Bazley against Temple for (μ⁻, μ⁻, ¹⁴N)

With rounded mass ratios and Coulomb forces alone, (μ⁻, μ⁻, ¹⁴N) has masses 1, 1 and 123 and charges −1, −1 and 7. In the 3D continuum (ħ = 1),
H = p₁²/2 + p₂²/2 + p₃²/246 + 1/r₁₂ − 7/r₁₃ − 7/r₂₃.
E is the bottom of the spectrum at zero total momentum, with no exchange symmetry imposed.

Final and intermediate bounds are rounded outwards (lower ones down, upper ones up). Gaps come from the printed bounds.

1. Bazley's projection. Dropping p₃²/246 leaves the masses 1 and 1 around a fixed centre. Without 1/r₁₂ the ground state is exp(−7r₁₃ − 7r₂₃), at −49/2 − 49/2 = −49, and the next level is 147/8 higher. That alone gives E ≥ −49. The bare ground state has ⟨r₁₂⟩ = 35/(16·7) = 5/16, so by Cauchy–Schwarz 1/r₁₂ is at least 1/(5/16) times its projector. That lifts this one state and leaves the next level where it is.
E ≥ −49 + min(1/(5/16), 147/8) = −45.8. It also shows that H's second level is at least −30.625.

2. Unscreened exponents. For ψ = exp(−6.94r₁₃ − 6.94r₂₃),
Hψ/ψ = −3732679/76875 − 11/(3075r₁₃) − 11/(3075r₂₃) + 1/r₁₂ − (120409/307500)·cos θ, with θ the angle at 3.
1/r₁₃ has mean and standard deviation 6.94, and 1/r₂₃ has 6.94; cos θ has mean 0 and variance 1/3. These are independent.
⟨1/r₁₂⟩ = 5·6.94/8 = 4.3375
⟨1/r₁₂²⟩ = 2·6.94²/3 ≈ 32.1091, so Var(1/r₁₂) ≈ 13.295
⟨1/(r₁₂r₁₃)⟩ = ⟨1/(r₁₂r₂₃)⟩ = 3·6.94²/4 = 36.1227, so each covariance is about 6.0205
⟨cos θ/r₁₂⟩ = 6.94/8 = 0.8675
H's mean is −3732679/76875 − (11/3075)·6.94 − (11/3075)·6.94 + 4.3375, between −44.268 and −44.267, so E ≤ −44.267. Its variance, about ((11/3075)·6.94)² + ((11/3075)·6.94)² + (120409/307500)²/3 + 13.295 − (22/3075)·6.0205 − (22/3075)·6.0205 − (120409/153750)·0.8675, is at most 12.59.
Temple's inequality, mean − variance/(second level − mean), gives E ≥ −44.268 − 12.59/(44.267 − 30.625) ≥ −45.191.

3. Screened exponents. For ψ = exp(−6.6r₁₃ − 6.6r₂₃),
Hψ/ψ = −45012/1025 − 71/(205r₁₃) − 71/(205r₂₃) + 1/r₁₂ − (363/1025)·cos θ.
1/r₁₃ has mean and standard deviation 6.6, and 1/r₂₃ has 6.6.
⟨1/r₁₂⟩ = 5·6.6/8 = 4.125
⟨1/r₁₂²⟩ = 2·6.6²/3 = 29.04, so Var(1/r₁₂) ≈ 12.024
⟨1/(r₁₂r₁₃)⟩ = ⟨1/(r₁₂r₂₃)⟩ = 3·6.6²/4 = 32.67, so each covariance is about 5.445
⟨cos θ/r₁₂⟩ = 6.6/8 = 0.825
H's mean is −45012/1025 − (71/205)·6.6 − (71/205)·6.6 + 4.125, between −44.361 and −44.360, so E ≤ −44.360. Its variance, about ((71/205)·6.6)² + ((71/205)·6.6)² + (363/1025)²/3 + 12.024 − (142/205)·5.445 − (142/205)·5.445 − (726/1025)·0.825, is at most 14.39.
Temple's inequality gives E ≥ −44.361 − 14.39/(44.360 − 30.625) ≥ −45.409.

4. Retuned exponents, aimed at Temple's bound. For ψ = exp(−6.8r₁₃ − 6.8r₂₃),
Hψ/ψ = −143344/3075 − 89/(615r₁₃) − 89/(615r₂₃) + 1/r₁₂ − (1156/3075)·cos θ.
1/r₁₃ has mean and standard deviation 6.8, and 1/r₂₃ has 6.8.
⟨1/r₁₂⟩ = 5·6.8/8 = 4.25
⟨1/r₁₂²⟩ = 2·6.8²/3 ≈ 30.8267, so Var(1/r₁₂) ≈ 12.764
⟨1/(r₁₂r₁₃)⟩ = ⟨1/(r₁₂r₂₃)⟩ = 3·6.8²/4 = 34.68, so each covariance is about 5.78
⟨cos θ/r₁₂⟩ = 6.8/8 = 0.85
H's mean is −143344/3075 − (89/615)·6.8 − (89/615)·6.8 + 4.25, between −44.335 and −44.334, so E ≤ −44.334. Its variance, about ((89/615)·6.8)² + ((89/615)·6.8)² + (1156/3075)²/3 + 12.764 − (178/615)·5.78 − (178/615)·5.78 − (2312/3075)·0.85, is at most 10.77.
Temple's inequality gives E ≥ −44.335 − 10.77/(44.334 − 30.625) ≥ −45.121.

Result: −45.121 ≤ E ≤ −44.360. Relative to the trial state's total binding, 44.360, the gaps are 10.5% (no repulsion), 3.2% (Bazley), 1.9% (Temple, unscreened exponents), 2.4% (Temple, screened exponents) and 1.7% (Temple, retuned exponents). A large basis gives −44.414 (uncertified), 0.707 above the lower bound and 0.054 below the upper. By Eckart's inequality, the ground state's weight in exp(−6.6r₁₃ − 6.6r₂₃) is at least (44.360 − 30.625)/(45.121 − 30.625) ≥ 0.947.

Second case. With rounded mass ratios and Coulomb forces alone, (π⁻, π⁻, ¹⁴N) has masses 1, 1 and 93 and charges −1, −1 and 7. In the 3D continuum (ħ = 1),
H = p₁²/2 + p₂²/2 + p₃²/186 + 1/r₁₂ − 7/r₁₃ − 7/r₂₃.

1. Bazley's projection. Dropping p₃²/186 leaves the masses 1 and 1 around a fixed centre. Without 1/r₁₂ the ground state is exp(−7r₁₃ − 7r₂₃), at −49/2 − 49/2 = −49, and the next level is 147/8 higher. That alone gives E ≥ −49. The bare ground state has ⟨r₁₂⟩ = 35/(16·7) = 5/16, so by Cauchy–Schwarz 1/r₁₂ is at least 1/(5/16) times its projector.
E ≥ −49 + min(1/(5/16), 147/8) = −45.8. It also shows that H's second level is at least −30.625.

2. Unscreened exponents. For ψ = exp(−6.93r₁₃ − 6.93r₂₃),
Hψ/ψ = −7523901/155000 + 7/(1550r₁₃) + 7/(1550r₂₃) + 1/r₁₂ − (160083/310000)·cos θ, with θ the angle at 3.
1/r₁₃ has mean and standard deviation 6.93, and 1/r₂₃ has 6.93; cos θ has mean 0 and variance 1/3. These are independent.
⟨1/r₁₂⟩ = 5·6.93/8 = 4.33125
⟨1/r₁₂²⟩ = 2·6.93²/3 = 32.0166, so Var(1/r₁₂) ≈ 13.257
⟨1/(r₁₂r₁₃)⟩ = ⟨1/(r₁₂r₂₃)⟩ = 3·6.93²/4 ≈ 36.0187, so each covariance is about 6.0031
⟨cos θ/r₁₂⟩ = 6.93/8 = 0.86625
H's mean is −7523901/155000 + (7/1550)·6.93 + (7/1550)·6.93 + 4.33125, between −44.148 and −44.147, so E ≤ −44.147. Its variance, about ((7/1550)·6.93)² + ((7/1550)·6.93)² + (160083/310000)²/3 + 13.257 + (7/775)·6.0031 + (7/775)·6.0031 − (160083/155000)·0.86625, is at most 12.57.
Temple's inequality, mean − variance/(second level − mean), gives E ≥ −44.148 − 12.57/(44.147 − 30.625) ≥ −45.078.

3. Screened exponents. For ψ = exp(−6.6r₁₃ − 6.6r₂₃),
Hψ/ψ = −34122/775 − 51/(155r₁₃) − 51/(155r₂₃) + 1/r₁₂ − (363/775)·cos θ.
1/r₁₃ has mean and standard deviation 6.6, and 1/r₂₃ has 6.6.
⟨1/r₁₂⟩ = 5·6.6/8 = 4.125
⟨1/r₁₂²⟩ = 2·6.6²/3 = 29.04, so Var(1/r₁₂) ≈ 12.0244
⟨1/(r₁₂r₁₃)⟩ = ⟨1/(r₁₂r₂₃)⟩ = 3·6.6²/4 = 32.67, so each covariance is about 5.445
⟨cos θ/r₁₂⟩ = 6.6/8 = 0.825
H's mean is −34122/775 − (51/155)·6.6 − (51/155)·6.6 + 4.125, between −44.247 and −44.246, so E ≤ −44.246. Its variance, about ((51/155)·6.6)² + ((51/155)·6.6)² + (363/775)²/3 + 12.0244 − (102/155)·5.445 − (102/155)·5.445 − (726/775)·0.825, is at most 13.60.
Temple's inequality gives E ≥ −44.247 − 13.60/(44.246 − 30.625) ≥ −45.246.

4. Retuned exponents, aimed at Temple's bound. For ψ = exp(−6.8r₁₃ − 6.8r₂₃),
Hψ/ψ = −108664/2325 − 59/(465r₁₃) − 59/(465r₂₃) + 1/r₁₂ − (1156/2325)·cos θ.
1/r₁₃ has mean and standard deviation 6.8, and 1/r₂₃ has 6.8.
⟨1/r₁₂⟩ = 5·6.8/8 = 4.25
⟨1/r₁₂²⟩ = 2·6.8²/3 ≈ 30.8267, so Var(1/r₁₂) ≈ 12.764
⟨1/(r₁₂r₁₃)⟩ = ⟨1/(r₁₂r₂₃)⟩ = 3·6.8²/4 = 34.68, so each covariance is about 5.78
⟨cos θ/r₁₂⟩ = 6.8/8 = 0.85
H's mean is −108664/2325 − (59/465)·6.8 − (59/465)·6.8 + 4.25, between −44.213 and −44.212, so E ≤ −44.212. Its variance, about ((59/465)·6.8)² + ((59/465)·6.8)² + (1156/2325)²/3 + 12.764 − (118/465)·5.78 − (118/465)·5.78 − (2312/2325)·0.85, is at most 10.56.
Temple's inequality gives E ≥ −44.213 − 10.56/(44.212 − 30.625) ≥ −44.991.

Result: −44.991 ≤ E ≤ −44.246. Relative to the trial state's total binding, 44.246, the gaps are 10.7% (no repulsion), 3.5% (Bazley), 1.9% (Temple, unscreened exponents), 2.3% (Temple, screened exponents) and 1.7% (Temple, retuned exponents). A large basis gives −44.297 (uncertified). By Eckart's inequality, the ground state's weight in exp(−6.6r₁₃ − 6.6r₂₃) is at least (44.246 − 30.625)/(44.991 − 30.625) ≥ 0.948.